Quantum energy of scalar vibrations on the medial martini lattice with two types of bond at T = 1/10

The infinite medial martini lattice has sites A to F in each cell (r₁,r₂). With a bare letter meaning cell 0, the bonds of type 1 are the translates of A–B, A–C, B–C, B–D, B–E, C–D, C–F, D–E and D–F; those of type 2 are the translates of A–E(1,−1), A–F(0,−1) and E–F(−1,0). Each site has one displacement u, with mass 2 on A, E, F and 1 on B, C, D and a pinning energy (1/2)u². Bonds have energy ½κ(u − u′)², with κ = 2 on type 1 and 1 on type 2. With ħ and Boltzmann's constant 1, bound W, the excess of the quantum over the classical mean energy per mode.

Bounds are rounded outwards (lower ones down, upper ones up), and the gaps between them come from the printed numbers.

W is the mean of g = T(y coth y − 1), y = 5√x, over the eigenvalues x = ω² of D, the matrix of force constants with each row divided by the mass of its site. As a sum of 2Tx/(x + ν²) over Matsubara frequencies ν, g(x) has derivatives of alternating sign. The absolute entries of D map the site weights (1, 4, 4, 4, 1, 1) to (25/2, 56, 56, 56, 25/2, 25/2), at most 14 times as much, so x ≤ 14, and pinning gives x ≥ 1/2.

Each of the three sites A, E and F has two springs of 2 to mass 1 and two springs of 1 to mass 2, so Dᵢᵢ = 7/2 and (D²)ᵢᵢ = (7/2)² + 2×2 + 2×1/4 = 67/4.
Each of the three sites B, C and D has two springs of 2 to mass 2 and two springs of 2 to mass 1, so Dᵢᵢ = 9 and (D²)ᵢᵢ = 9² + 2×2 + 2×4 = 93.

For k = 0, 1, …, the moments mₖ = ⟨xᵏ⟩ begin 1, 25/4, 439/8, 8823/16, 187339/32, 4079895/64, 90039075/128, 2002258367/256. The means of (14 − x)xᵏ begin 31/4, 261/8, 3469/16, 59705/32, 1165597/64, 24197985/128. Those of (x − 1/2)xᵏ begin 23/4, 207/4, 524, 44629/8, 973139/16, 21489795/32, and with both factors 115/4, 401/2, 14059/8, 276473/16.

A Gauss, Radau or Lobatto rule replaces the spectrum by a few weighted nodes with the same moments up to order K, fixing none, one or both ends of x's range as nodes. The others are the roots of a polynomial that is orthogonal under the weight which vanishes at those ends. The rule integrates a Hermite interpolant of g, whose remainder has one sign, so rules with a node at 1/2 give lower bounds and the others upper bounds.
K = 1: Lobatto gives (31/54) g(1/2) + (23/54) g(14) ≈ 0.146 + 0.754, so W ≥ 0.900.
   Gauss gives g(25/4), so W ≤ 1.151.
K = 2: Radau gives (11/34) g(1/2) + (23/34) g(9) ≈ 0.082 + 0.947, so W ≥ 1.029.
   Radau gives (961/1214) g(261/62) + (253/1214) g(14) ≈ 0.733 + 0.369, so W ≤ 1.102.
K = 3: Lobatto gives 0.2451 g(1/2) + 0.6321 g(802/115) + 0.1228 g(14) ≈ 0.0623 + 0.7714 + 0.2175, so W ≥ 1.051.
   Gauss, from the roots of 506x² − 6671x + 13927, gives 0.5428 g(2.601) + 0.45717 g(10.583) ≈ 0.3834 + 0.6979, so W ≤ 1.082.
K = 4: Radau, from the roots of 10718x² − 158723x + 451771, gives 0.1277 g(1/2) + 0.47445 g(3.8442) + 0.39784 g(10.965) ≈ 0.03246 + 0.41767 + 0.61891, so W ≥ 1.0690.
   Radau, from the roots of 39418x² − 472723x + 887261, gives 0.49380 g(2.3294) + 0.45818 g(9.6632) + 0.04802 g(14) ≈ 0.32745 + 0.66632 + 0.08504, so W ≤ 1.0789.
K = 5: Lobatto, from the roots of 660754x² − 9243759x + 24075865, gives 0.1067 g(1/2) + 0.46343 g(3.461) + 0.41051 g(10.53) + 0.019328 g(14) ≈ 0.0271 + 0.3847 + 0.6250 + 0.0342, so W ≥ 1.0710.
   Gauss, from the roots of 191610x³ − 3528851x² + 17346101x − 20428372, gives 0.34209 g(1.7284) + 0.29897 g(5.5260) + 0.35894 g(11.162) ≈ 0.1907 + 0.3215 + 0.5637, so W ≤ 1.0759.

Gaps are relative to the last row's midpoint, W ≈ 1.07, and some odd K are skipped.
K | W ≥ | W ≤ | gap/W
6 | 1.0735 | 1.0755 | 0.19%
7 | 1.07375 | 1.07470 | 0.089%
8 | 1.07449 | 1.07468 | 0.018%
10 | 1.074562 | 1.074606 | 0.0041%
12 | 1.074583 | 1.074597 | 0.0013%
14 | 1.0745880 | 1.0745922 | 0.00039%
16 | 1.07459050 | 1.07459095 | 4.2×10⁻⁵%
These rules and 20 exact moments took 0.2 s. The Wigner–Kirkwood series begins with about 5.208 − 76.22 + 1824 − 48399 ≈ −46646, with growing terms. Over a range of T, K = 8 gives:
T | W ≥ | W ≤
2/5 | 0.795499 | 0.795500
1/5 | 0.975574 | 0.975633
1/10 | 1.07449 | 1.07468
1/20 | 1.12448 | 1.12468
1/40 | 1.14948 | 1.14968

The derivatives of √x and ln x alternate too, so the K = 16 rules put the zero-point energy per mode at 1.17458335 ≤ ⟨ω⟩/2 ≤ 1.17458401. Applied to T ln(2 sinh y), which includes the classical T ln(ω/T), they give the whole free energy per mode, 1.17458257 ≤ f ≤ 1.17458327.